Diffusion coefficient of an exclusion process with neighbour-dependent hopping

Each site of an infinite chain is empty (0) or holds a particle (1). Strings of adjacent sites change at these rates:
0100 ⇌ 0010: 4 both ways
0101 ⇌ 0011: 1 both ways
1100 ⇌ 1010: 2 both ways
1101 ⇌ 1011: 2 both ways
In equilibrium the sites are independent, and 0, 1 have probabilities 1/4, 3/4. Particles are conserved, so there is no gap: if nothing else is conserved, hydrodynamics predicts that a wave of small wave number k relaxes at the rate Dk². Bound the Green–Kubo coefficient D.

Bounds are rounded outwards (lower ones down, upper ones up). Percentages come from the printed bounds, and the one after “at least” is rounded down.

The density is 3/4, and the particle number's variance per site is χ = 3/16. By the Varadhan–Spohn formula, Dχ is the infimum of ΣPc(d + δG)². The sum is over the forward moves, of probability P, rate c and particle displacement d, and δG is the change in any weighted count G of local patterns. G = 0 gives Dχ ≤ (3/256)(4) + (9/256) + (9/256)(2) + (27/256)(2) = 93/256, so D ≤ 31/16.

Upper bounds. Let N count a pattern, with * for any site. Scaling one count optimally removes b²/A, where b = ΣPc·d·δG and A = ΣPc·δG². For G = N(11), the flux Pc splits by (d, δG) as (1, −1): 9/128, (1, 0): 33/128, (1, 1): 9/256. The best distinct gains from a pattern of up to 4 sites that contains no 0, alone or less its mirror image:
G | b | A | D ≤
N(11) | −9/256 | 27/256 | 1.875
N(1*1) | 9/256 | 495/2048 | 1.911
N(111) | −27/1024 | 81/512 | 1.915
N(1*11) | 81/4096 | 567/4096 | 1.923
N(11*1) | −81/4096 | 1053/8192 | 1.922
N(1*11) − N(11*1) | 81/2048 | 0.1574 | 1.885
Together, N(11) and N(1*11) − N(11*1) have A = [[3456,432], [432,5157]]/32768 and b = (−9/256, 81/2048). The weights −A⁻¹b = (209/567, −160/567) remove b·A⁻¹b, and give D ≤ 1.809.

Lower bounds. Take other reversible rates a, of either sign, on the same moves, such that forward minus backward rates in a window equal h(window less its last site) − h(window less its first). Then ΣPa·δG = 0 for every G, and Cauchy–Schwarz gives Dχ ≥ (ΣPad)²/Σ(Pa²/c).
With each rule padded to 4 sites, take a = 5 for 0100→0010, 6 for 0101→0011, 6 for 1100→1010, 7 for 1101→1011. Then h = 5[*1*] + [*11] − [1*1] + [11*], where brackets test a pattern. So Dχ ≥ (39/32)²/(4665/1024), and D ≥ 1.738.
With each rule padded to 6 sites, take a = 11 for 001000→000100, 9 for 001001→000101, 9 for 101000→100100, 7 for 101001→100101, 7 for 001010→000110, 8 for 001011→000111, 5 for 101010→100110, 6 for 101011→100111, 7 for 011000→010100, 5 for 011001→010101, 8 for 111000→110100, 6 for 111001→110101, 6 for 011010→010110, 7 for 011011→010111, 7 for 111010→110110, 8 for 111011→110111. Then h = 11[**1**] − 2[**1*1] − 4[**11*] + 3[**111] + 2[*1**1] + 2[*1*1*] − 3[*1*11] − 4[*11**] + 3[*111*] + 2[1**1*] − 2[1*1**] − 3[11*1*] + 3[111**]. So Dχ ≥ (339/256)²/(21657/4096), and D ≥ 1.768.

Optimizing over all patterns, or all such rates, within a window:
sites | independent choices of a | D ≥ | D ≤ | seconds
2 | – | – | 1.875 | <0.01
3 | – | – | 1.875 | <0.01
4 | 2 | 1.739 | 1.809 | <0.01
5 | – | – | 1.8029 | 0.01
6 | 4 | 1.769 | 1.8005 | 0.02
7 | – | – | 1.7999 | 0.2
8 | 10 | 1.7938 | 1.7997 | 0.6
10 | 32 | 1.7973 | – | 1

So 1.7973 ≤ D ≤ 1.7997, a width of 0.13% of the upper bound. The uncorrelated estimate G = 0 is too high by at least 7.6%. With the same rates at other densities (a on 8 sites, G on 7):
density | bound from G = 0 | D ≥ | D ≤
1/4 | 2.938 | 2.775 | 2.788
1/2 | 2.250 | 2.000 | 2.019
9/10 | 1.930 | 1.883 | 1.885
27/28 | 1.969 | 1.954 | 1.955